Local energies for two electrons on a triangle with a tail

The bonds ⟨ij⟩ are 1–2, 1–3, 2–3, 3–4. An up and a down electron hop with amplitude −t, and have energy U on the same site and V on bonded sites. Enclose the lowest eigenvalue E₀ for
  (a) t = 3 on 1–2, 1 on 3–4 and 2 elsewhere; U = 3; V = −2
  (b) t = 1 on 1–2 and 2 elsewhere; U = −8; V = 1
  (c) t = 3 on 1–2 and 1 elsewhere; U = −2; V = −2

Bounds are rounded outwards (lower ones down, upper ones up). Percentages come from the rounded numbers as printed.

(a) Let ψ depend on the particles' sites, in the order named. No off-diagonal element is positive, so by Perron–Frobenius some ground state is nonnegative and has every symmetry. Up to the site permutation (1 2), and exchanging the electrons, the amplitudes (with their weights) are ψ₁ on [1,1] (2), ψ₂ on [1,2] (2), ψ₃ on [1,3] (4), ψ₄ on [1,4] (4), ψ₅ on [3,3] (1), ψ₆ on [3,4] (2), ψ₇ on [4,4] (1). The weight w counts the configurations that share an amplitude. H is symmetric for the squared norm Σ wψ², and ⟨H⟩ = Σ wψ(Hψ)/Σ wψ². On the amplitudes, H acts as
  (Hψ)₁ = 3ψ₁ − 6ψ₂ − 4ψ₃
  (Hψ)₂ = −6ψ₁ − 2ψ₂ − 4ψ₃
  (Hψ)₃ = −2ψ₁ − 2ψ₂ − 5ψ₃ − ψ₄ − 2ψ₅
  (Hψ)₄ = −ψ₃ − 3ψ₄ − 2ψ₆
  (Hψ)₅ = −8ψ₃ + 3ψ₅ − 2ψ₆
  (Hψ)₆ = −4ψ₄ − ψ₅ − 2ψ₆ − ψ₇
  (Hψ)₇ = −2ψ₆ + 3ψ₇
The row sums are −7, −12, −12, −6, −7, −8, 1, so E₀ ≥ −12 (Gershgorin).

For any positive ψ, the lowest level is a weighted average of the entry-by-entry ratios Hψ/ψ, as the overlap of ψ with that nonnegative ground state shows. So the least ratio is a lower bound (Barta), while ⟨H⟩ is an upper bound. ψ = (3, 4, 4, 1, 3, 1, 1) gives Hψ = (−31, −42, −41, −9, −25, −10, 1), with ratios of about −10.33, −10.5, −10.25, −9, −8.33, −10, 1. The least gives E₀ ≥ −21/2 = −10.5, and ⟨H⟩ = (−186 − 336 − 656 − 36 − 75 − 20 + 1)/(18 + 32 + 64 + 4 + 9 + 2 + 1) = −654/65 ≤ −10.0615.

ψ = (12, 16, 15, 3, 10, 3, 1) gives Hψ = (−120, −164, −154, −30, −96, −29, −3), with ratios of about −10, −10.25, −10.27, −10, −9.6, −9.67, −3. The least gives E₀ ≥ −154/15 ≥ −10.2667, and ⟨H⟩ = (−2880 − 5248 − 9240 − 360 − 960 − 174 − 3)/(288 + 512 + 900 + 36 + 100 + 18 + 1) = −539/53 ≤ −10.1698.

ψ = (57, 77, 72, 14, 46, 13, 2) gives Hψ = (−579, −784, −734, −140, −464, −130, −20), with ratios of about −10.16, −10.18, −10.19, −10, −10.09, −10, −10. The least gives E₀ ≥ −367/36 ≥ −10.1945, and ⟨H⟩ = (−66006 − 120736 − 211392 − 7840 − 21344 − 3380 − 40)/(6498 + 11858 + 20736 + 784 + 2116 + 338 + 4) ≤ −10.1747.

Hence −10.1945 ≤ E₀ ≤ −10.1747, a gap of 0.24% of the trial energy's depth below the best unsymmetrized configuration (at −2). Numerically (uncertified) E₀ ≈ −10.1750, so the lower bound has 98% of the slack.

(b) Now
  (Hψ)₁ = −8ψ₁ − 2ψ₂ − 4ψ₃
  (Hψ)₂ = −2ψ₁ + ψ₂ − 4ψ₃
  (Hψ)₃ = −2ψ₁ − 2ψ₂ − 2ψ₄ − 2ψ₅
  (Hψ)₄ = −2ψ₃ − ψ₄ − 2ψ₆
  (Hψ)₅ = −8ψ₃ − 8ψ₅ − 4ψ₆
  (Hψ)₆ = −4ψ₄ − 2ψ₅ + ψ₆ − 2ψ₇
  (Hψ)₇ = −4ψ₆ − 8ψ₇
The row sums are −14, −5, −8, −5, −20, −7, −12, so E₀ ≥ −20.

ψ = (3, 2, 2, 1, 6, 2, 2) gives Hψ = (−36, −12, −24, −9, −72, −18, −24), with ratios −12, −6, −12, −9, −12, −9, −12. The least gives E₀ ≥ −12, and ⟨H⟩ = (−216 − 48 − 192 − 36 − 432 − 72 − 48)/(18 + 8 + 16 + 4 + 36 + 8 + 4) = −522/47 ≤ −11.1063.

ψ = (8, 3, 5, 2, 16, 4, 5) gives Hψ = (−90, −33, −58, −20, −184, −46, −56), with ratios −11.25, −11, −11.6, −10, −11.5, −11.5, −11.2. The least gives E₀ ≥ −58/5 = −11.6, and ⟨H⟩ = (−1440 − 198 − 1160 − 160 − 2944 − 368 − 280)/(128 + 18 + 100 + 16 + 256 + 32 + 25) = −262/23 ≤ −11.3913.

ψ = (39, 15, 26, 9, 85, 21, 25) gives Hψ = (−446, −167, −296, −103, −972, −235, −284), with ratios of about −11.44, −11.13, −11.38, −11.44, −11.44, −11.19, −11.36. The least gives E₀ ≥ −103/9 ≥ −11.4445, and ⟨H⟩ = (−34788 − 5010 − 30784 − 3708 − 82620 − 9870 − 7100)/(3042 + 450 + 2704 + 324 + 7225 + 882 + 625) ≤ −11.4004.

Hence −11.4445 ≤ E₀ ≤ −11.4004, a gap of 1.3% of the trial energy's depth below the best unsymmetrized configuration (at −8). Numerically E₀ ≈ −11.4010, so the lower bound has 99% of the slack.

(c) Now
  (Hψ)₁ = −2ψ₁ − 6ψ₂ − 2ψ₃
  (Hψ)₂ = −6ψ₁ − 2ψ₂ − 2ψ₃
  (Hψ)₃ = −ψ₁ − ψ₂ − 5ψ₃ − ψ₄ − ψ₅
  (Hψ)₄ = −ψ₃ − 3ψ₄ − ψ₆
  (Hψ)₅ = −4ψ₃ − 2ψ₅ − 2ψ₆
  (Hψ)₆ = −2ψ₄ − ψ₅ − 2ψ₆ − ψ₇
  (Hψ)₇ = −2ψ₆ − 2ψ₇
The row sums are −10, −10, −9, −5, −8, −6, −4, so E₀ ≥ −10.

ψ = (5, 5, 3, 1, 2, 1, 1) gives Hψ = (−46, −46, −28, −7, −18, −7, −4), with ratios of about −9.2, −9.2, −9.33, −7, −9, −7, −4. The least gives E₀ ≥ −28/3 ≥ −9.3334, and ⟨H⟩ = (−460 − 460 − 336 − 28 − 36 − 14 − 4)/(50 + 50 + 36 + 4 + 4 + 2 + 1) = −446/49 ≤ −9.1020.

ψ = (15, 15, 9, 2, 6, 2, 1) gives Hψ = (−138, −138, −83, −17, −52, −15, −6), with ratios of about −9.2, −9.2, −9.22, −8.5, −8.67, −7.5, −6. The least gives E₀ ≥ −83/9 ≥ −9.2223, and ⟨H⟩ = (−4140 − 4140 − 2988 − 136 − 312 − 60 − 6)/(450 + 450 + 324 + 16 + 36 + 8 + 1) ≤ −9.1688.

ψ = (76, 76, 45, 9, 27, 7, 2) gives Hψ = (−698, −698, −413, −79, −248, −61, −18), with ratios of about −9.18, −9.18, −9.18, −8.78, −9.19, −8.71, −9. The least gives E₀ ≥ −248/27 ≥ −9.1852, and ⟨H⟩ = (−106096 − 106096 − 74340 − 2844 − 6696 − 854 − 36)/(11552 + 11552 + 8100 + 324 + 729 + 98 + 4) ≤ −9.1771.

Hence −9.1852 ≤ E₀ ≤ −9.1771, a gap of 0.11% of the trial energy's depth below the best unsymmetrized configuration (at −2). Numerically E₀ ≈ −9.17759, so the lower bound has 94% of the slack.